Diffusion coefficient of a two-lane exclusion process

Each site of an infinite chain is a rung, with no particle (0), one in the upper (U) or lower (L) lane, or both (2). Strings of adjacent sites change at these rates:
U0 ⇌ 0U: 2 both ways
UL ⇌ 02: 4 both ways
20 ⇌ LU: 4 both ways
2L ⇌ L2: 8 both ways
L0 ⇌ 0L: 1 both ways
LU ⇌ 02: 2 both ways
20 ⇌ UL: 2 both ways
2U ⇌ U2: 4 both ways
U ⇌ L: 2 both ways
In equilibrium the sites are independent, and 0, U, L, 2 have probabilities 1/9, 2/9, 2/9, 4/9. Particles are conserved, so there is no gap: if nothing else is conserved, hydrodynamics predicts that a wave of small wave number k relaxes at the rate Dk². Bound the Green–Kubo coefficient D.

Bounds are rounded outwards (lower ones down, upper ones up). Percentages come from the printed bounds, and the one after “at least” is rounded down.

The density is 4/3, and the particle number's variance per site is χ = 4/9. By the Varadhan–Spohn formula, Dχ is the infimum of ΣPc(d + δG)². The sum is over the forward moves, of probability P, rate c and particle displacement d, and δG is the change in any weighted count G of local patterns. G = 0 gives Dχ ≤ (2/81)(2) + (4/81)(4) + (4/81)(4) + (8/81)(8) + (2/81) + (4/81)(2) + (4/81)(2) + (8/81)(4) = 50/27, so D ≤ 25/6.

Upper bounds. Let N count a pattern, with * for any site. Scaling one count optimally removes b²/A, where b = ΣPc·d·δG and A = ΣPc·δG². For G = N(2L) − N(L2), the flux Pc splits by (d, δG), apart from (0, 0), as (0, −1): 80/729, (0, 1): 80/729, (1, −2): 608/6561, (1, −1): 944/2187, (1, 0): 5798/6561, (1, 1): 928/2187, (1, 2): 128/6561. The distinct gains from a pattern of up to 2 sites that contains no 0, alone or less its mirror image:
G | b | A | D ≤
N(UL) | 28/729 | 1948/2187 | 4.163
N(U2) | −32/729 | 5008/6561 | 4.161
N(L2) | 56/729 | 5864/6561 | 4.152
N(LU) − N(UL) | −56/729 | 2824/2187 | 4.157
N(2U) − N(U2) | 64/729 | 9056/6561 | 4.155
N(2L) − N(L2) | −112/729 | 1.524 | 4.132
Together, N(2L) − N(L2) and N(LU) − N(UL) have A = [[10000,7456], [7456,8472]]/6561 and b = (−112/729, −56/729). The weights −A⁻¹b = (0.164, −0.0850) remove b·A⁻¹b, and give D ≤ 4.125.

Lower bounds. Take other reversible rates a, of either sign, on the same moves, such that forward minus backward rates in a window equal h(window less its last site) − h(window less its first). Then ΣPa·δG = 0 for every G, and Cauchy–Schwarz gives Dχ ≥ (ΣPad)²/Σ(Pa²/c).
With each rule padded to 2 sites (an odd extra site goes on the right), take a = 1 for U0→0U, 2 for UL→02, 2 for 20→LU, 3 for 2L→L2, 1 for LU→02, 1 for 20→UL, 2 for 2U→U2, and otherwise 0. Then h = [U] + 3[2], where brackets test a pattern. So Dχ ≥ (22/27)²/(10/27), and D ≥ 121/30.

Optimizing over all patterns, or all such rates, within a window:
sites | independent choices of a | D ≥ | D ≤ | seconds
2 | 4 | 4.041 | 4.125 | <0.01
3 | 10 | 4.077 | 4.1164 | 0.06
4 | 51 | 4.102 | 4.1145 | 1
5 | 192 | 4.1088 | – | 2

So 4.1088 ≤ D ≤ 4.1145, a width of 0.14% of the upper bound. The uncorrelated estimate G = 0 is too high by at least 1.2%. With the same rates at other densities (a on 4 sites, G on 3):
density | bound from G = 0 | D ≥ | D ≤
4/11 | 2.096 | 2.072 | 2.076
4/5 | 2.940 | 2.887 | 2.896
12/7 | 5.174 | 5.132 | 5.145
36/19 | 5.689 | 5.670 | 5.677